Two-photon Rabi model with a Kerr term: can a converged truncation be trusted?

A doublet (σz = ±1, σ₊ = σ₋† = |↑⟩⟨↓|) couples to an untruncated oscillator a. In units of a's quantum,
H = a†a + 10σz + 0.001a†²a² + 0.52(a² + a†²)(σ₊ + σ₋).
Among the states that H connects to |1,↓⟩ (one quantum), the lowest level seems to settle when a few are kept. Is that plateau the sector's ground energy?

Bounds are rounded outwards (lower ones down, upper ones up). Gaps and percentages come from the printed numbers, and the percentage for the plateau is rounded up.

a²σ₊ annihilates |1,↓⟩, and a†²σ₊ and a†²σ₋ alternately generate |1,↓⟩, |3,↑⟩, |5,↓⟩, |7,↑⟩, |9,↓⟩, …. In this chain d(n) = ⟨n|H|n⟩ and β(n) = ⟨n−1|H|n⟩², counting sites from 0.
|4j+1,↓⟩: d(2j) = (4j+1) − 10 + 0.001(4j+1)(4j) = 0.016j² + 4.004j − 9, β(2j) = 0.2704(4j+1)(4j).
|4j+3,↑⟩: d(2j+1) = (4j+3) + 10 + 0.001(4j+3)(4j+2) = 0.016j² + 4.02j + 13.006, β(2j+1) = 0.2704(4j+3)(4j+2).
Thus d = −9, 13.006, −4.98, 17.042, −0.928, 21.11, 3.156, 25.21, … and β = 0, 1.6224, 5.408, 11.3568, 19.4688, 29.744, 42.1824, 56.784, ….

Cut after sites 1, 2, 3, 4, 6 and 8, the chain gives the upper bounds −9.07347999, −9.07813332, −9.07872396, −9.07879180, −9.07880398 and −9.07880433.

Further along, a flat wave of alternating sign has about this energy:
n | (d(n) + d(n+1))/2 | β(n+1) | β(n+2) | mean d minus both √β
2 | 6.031 | 11.3568 | 19.4688 | −1.75
4 | 10.091 | 29.744 | 42.1824 | −1.86
10 | 22.463 | 136.8224 | 162.24 | −1.97
20 | 43.723 | 488.3424 | 535.392 | −1.51
40 | 88.643 | 1840.3424 | 1930.656 | 1.80
100 | 242.603 | 11088.0224 | 11308.128 | 31.0
200 | 563.203 | 43806.4224 | 44242.848 | 144
400 | 1444.403 | 174139.2224 | 175008.288 | 609

For any weight q > 0, a link can lower the energy by at most qψ(n)² + (β/q)ψ(n−1)², by a completed square. So H ≥ diag R, with R(n) = d(n) − q(n) − β(n+1)/q(n+1) and q(0) = 0. The weights q(2j) = 0.5(4j+1) and q(2j+1) = 0.64(4j+3) give, for n ≥ 1,
R(2j) = 0.016j² + 4.004j − 9 − 0.5(4j+1) − 0.4225(4j+2) = 0.016j² + 0.314j − 10.345,
R(2j+1) = 0.016j² + 4.02j + 13.006 − 0.64(4j+3) − 0.5408(4j+4) = 0.016j² − 0.7032j + 8.9228.
So the lowest energy is E ≥ R(2) = −10.015.

Now keep up to 8 sites exact. Beyond site 7, R(n) ≥ R(8) = −8.833 ≥ x = −9.07882, so there the pivots of H − x, eliminated inwards by p(n) = d(n) − x − β(n+1)/p(n+1), are at least q(n). From q(8) = 8.5, rounding down:
p(7): 34.28882 − 73.5488/8.5 → 25.63602
p(6): 12.23482 − 56.784/25.63602 → 10.01981
p(5): 30.18882 − 42.1824/10.01981 → 25.97891
p(4): 8.15082 − 29.744/25.97891 → 7.00589
p(3): 26.12082 − 19.4688/7.00589 → 23.3419
p(2): 4.09882 − 11.3568/23.3419 → 3.61227
p(1): 22.08482 − 5.408/3.61227 → 20.5877
p(0): 0.07882 − 1.6224/20.5877 → 0.00001
All are positive, so E ≥ −9.07882. Each row below is a separate certificate, whose pivots keep more digits than the worked ones. With S = d(0) − E ≈ 0.0788:
last site kept | lower (pivots) | upper (chain cut there) | gap/S | time
1 | −10.02 (tail) | −9.07 | 12 | 3 ms
2 | −9.66 (tail) | −9.07 | 7.5 | 3 ms
3 | −9.66 (tail) | −9.07 | 7.5 | 4 ms
4 | −9.26 (tail) | −9.07 | 2.4 | 4 ms
6 | −9.0788061 | −9.0788039 | 2.8e-5 | 5 ms
7 | −9.07880441 | −9.07880427 | 1.8e-6 | 4 ms
(tail): set by the least R further out.

So the plateau is the lowest level, to within 0.0002% of S. The last trial state peaks on site 0, |1,↓⟩, with ⟨a†a⟩ ≈ 1.01 and ⟨σz⟩ ≈ −0.992 (uncertified). The first bound is short by 1188% of S.